A moment bootstrap for the attractive Hubbard model on the diamond chain with flux π at n = 1/2

Spin-½ electrons move on an infinite one-dimensional lattice with sites A, B and C in each cell. Each cell's bonds, with the far end's cell offset in brackets, are A–B, A–C, B–A(1), with t = 1; C–A(1), with t = −1. Coordination numbers are 4 for A, and 2 for B and C.

  H = −Σ_bonds t T_ij + Σ_sites U d_i,

with T_ij = Σ_σ (c†_iσ c_jσ + h.c.), n_i = n_i↑ + n_i↓ and d_i = n_i↑ n_i↓. Here U = −4. There are n = 1/2 electrons per site, or 3/2 per cell, and e is the ground-state energy per site. Which families of operators raise the lower bound on e most?

Bounds on e are rounded outwards (lower ones down, upper ones up), and a tiny safety margin can shift even round values. Gaps and percentages come from the rounded bounds.

For any operators O_a, the matrix ⟨O_a† O_b⟩ is positive semidefinite. The expectation values (moments) of a ground state averaged over the symmetries of H obey this. So the least energy of all symmetric moments that do, and that have the given density, is a lower bound, which a sum of squares certifies. Symmetries may change signs of c, so within a type a hopping on a bond of opposite t counts with a minus sign. Sites are named by position, so B1 is site B of cell 1. The equations of motion
  [c↑(A1), H] = −[c↑(B0) + c↑(B1) + c↑(C1)] + c↑(C0) − 4 n↓(A1) c↑(A1),
  [c↑(B0), H] = −[c↑(A0) + c↑(A1)] − 4 n↓(B0) c↑(B0)
suggest which O to try.

Positive density matrices on single bonds, kept throughout, give e ≥ −2.00001. At that optimum the amplitudes g = ⟨c†_i↑ c_j↑⟩ around site A have Σg² = 4 × 0.250² ≈ 0.250, above Pauli's limit ⟨n↑⟩(1 − ⟨n↑⟩) = 0.417 × 0.583 ≈ 0.243. Operators are taken from windows: those of radius 0 to 2, counted in bonds, around the sites A0 B0 hold 2, 6 and 9 sites. Taking as O every c_i and c†_i in the largest window gives −1.85059. That optimum has Σg² = 4 × 0.187² ≈ 0.140. The site is empty, spin up, spin down or doubly occupied with probabilities 0.573, 0.0375, 0.0375 and 0.352, for which Cauchy–Schwarz allows 0.0375(√0.573 + √0.352)² ≈ 0.068, so no state has these moments. Adding b_iσ = (2n_i,−σ − 1)c_iσ gives −1.60350.

Upper bounds come from trial states. Uncorrelated sites, filled at random so as to minimize just the on-site terms, have energy −1. A BCS state (on-site pair amplitudes up to 0.36) gives e ≤ −1.48828. Matrix-product states of bond dimension 16, 40 and 100 give e ≤ −1.52468, −1.52722 and −1.52736. A gap is the distance from a lower bound to −1.52736, relative to the energy −1 + 1.52736 = 0.52736 gained over the uncorrelated sites.

Each round now tries every remaining family and keeps the best. One-site operators fill the window of radius 2, and the others that of radius 1, which has 6 bonds. Here a pair i, j is a bond; a triple i, j, k is any three connected sites; l is two bonds from i; ñ_i = n_i − 1; S is the spin. Adjoints and all spin components are included. The 4-site ρ is the density matrix of the sites A0 B0 C0 A1. A ground state also has ⟨[H, O]⟩ = 0, which is tried for number-conserving O of low degree whose equation needs no new moments. Each entry is the rise of the rounded lower bound, in percent of the distance 0.07614 from −1.60350 to the upper bound, and 0 stands for anything under 0.05.
family | new moments at first | round 1 | round 2 | round 3 | round 4 | round 5 | round 6
{n_i, n_i², S_i, c†_i c_j} | 91 | 22.8 | 0 | 1.2 | 0 | 0.2 | 0
{c_i c_i, c_i c_j} | 33 | 0 | 0 | 0 | 0.4 | 0 | 0
ñ_i c_j | 65 | 58.8 | 9.0 | 1.0 | 2.7 | kept | kept
S_i c_j | 74 | 63.8 | kept | kept | kept | kept | kept
c†_i c_j c_j | 65 | 8.5 | 9.0 | 4.1 | kept | kept | kept
S_i S_j | 16 | 0 | 0 | 0 | 0 | 0 | 0
ñ_i ñ_j | 11 | 0 | 0 | 0 | 0 | 0 | 0
S_i b_j | 74 | 5.1 | 8.3 | 2.6 | 2.1 | 2.6 | kept
c_i c_j c_k | 127 | 0 | 0 | 0 | 0 | 0 | 0
S_i c_l | 94 | 0.3 | 10.5 | 2.0 | 0.9 | 1.0 | 0.7
4-site ρ | 268 | 3.0 | 14.5 | kept | kept | kept | kept
⟨[H, O]⟩ = 0 | 0 | 3.9 | 0.5 | 0.3 | 1.0 | 0.8 | 0.3
Once S_i c_j is in, the gain from 4-site ρ grows from 3.0% to 14.5%. Once S_i c_j is in, the gain from S_i c_l grows from 0.3% to 10.5%. Most of what ñ_i c_j offered in round 1 is also supplied by S_i c_j. Most of what {n_i, n_i², S_i, c†_i c_j} offered in round 1 is also supplied by S_i c_j.

In the ladder each row adds to those above it. The last columns are some uncertified means at one optimum. Sums and limits use their unrounded values.
added | moments | largest matrix | seconds for this solve alone | lower bound | gap | d_i on A | d_i on B and C | T_ij | S_i·S_j | Σg² | its Cauchy–Schwarz limit
bonds only | 14 | 4 | <0.1 | −2.00001 | 90% | 0.333 | 0.083 | 1.000 | −0.125 | 0.250 | 0.137
c_i | 20 | 9 | <0.1 | −1.85059 | 61% | 0.352 | 0.143 | 0.749 | −0.056 | 0.140 | 0.068
b_i | 35 | 18 | <0.1 | −1.60350 | 14% | 0.361 | 0.078 | 0.687 | −0.069 | 0.118 | 0.152
S_i c_j | 109 | 30 | <0.1 | −1.55493 | 5.2% | 0.330 | 0.096 | 0.645 | −0.038 | 0.104 | 0.161
4-site ρ | 359 | 36 | 0.5 | −1.54387 | 3.1% | 0.329 | 0.094 | 0.640 | −0.041 | 0.103 | 0.165
c†_i c_j c_j | 423 | 42 | 0.6 | −1.54077 | 2.5% | 0.336 | 0.091 | 0.638 | −0.040 | 0.102 | 0.166
ñ_i c_j | 503 | 54 | 0.7 | −1.53871 | 2.2% | 0.340 | 0.088 | 0.638 | −0.040 | 0.102 | 0.166
S_i b_j | 621 | 66 | 1 | −1.53671 | 1.8% | 0.342 | 0.086 | 0.638 | −0.040 | 0.102 | 0.167
S_i c_l | 831 | 80 | 2 | −1.53621 | 1.7% | 0.343 | 0.086 | 0.638 | −0.039 | 0.102 | 0.167
all the others at once | 993 | 80 | 2 | −1.53595 | 1.6% | 0.350 | 0.082 | 0.639 | −0.040 | 0.102 | 0.168
A spin with four neighbours has Σ_j S_i·S_j ≥ −1.5. In the row 'c_i', site A holds a spin with probability 0.075, which allows −0.113, yet the sum is −0.223. The later rows respect this to 0.01 at that site.

From the bound −1.53621 after round 6, leaving out S_i c_j costs 0.00399; ñ_i c_j costs 0.00257; c†_i c_j c_j costs 0.00242; 4-site ρ costs 0.00193; c_i costs 0.00186; S_i b_j costs 0.00177; b_i costs 0.00172; S_i c_l costs 0.00050.

The gap 0.00859 of the best bound splits among the terms of H by the difference of their uncertified means (each T as on the first bond of its type):
term | coefficient per site | mean in the bound | in the best trial state | part of the gap
d_i on A | −4/3 | 0.35007 | 0.36189 | −0.0158
d_i on B and C | −8/3 | 0.08166 | 0.07307 | 0.0229
T_ij | −4/3 | 0.63858 | 0.63749 | 0.0015

Result: −1.53595 ≤ e ≤ −1.52736, a gap of 1.6%. The best mean-field energy found, −1.48828, is too high by 0.03908 to 0.04767.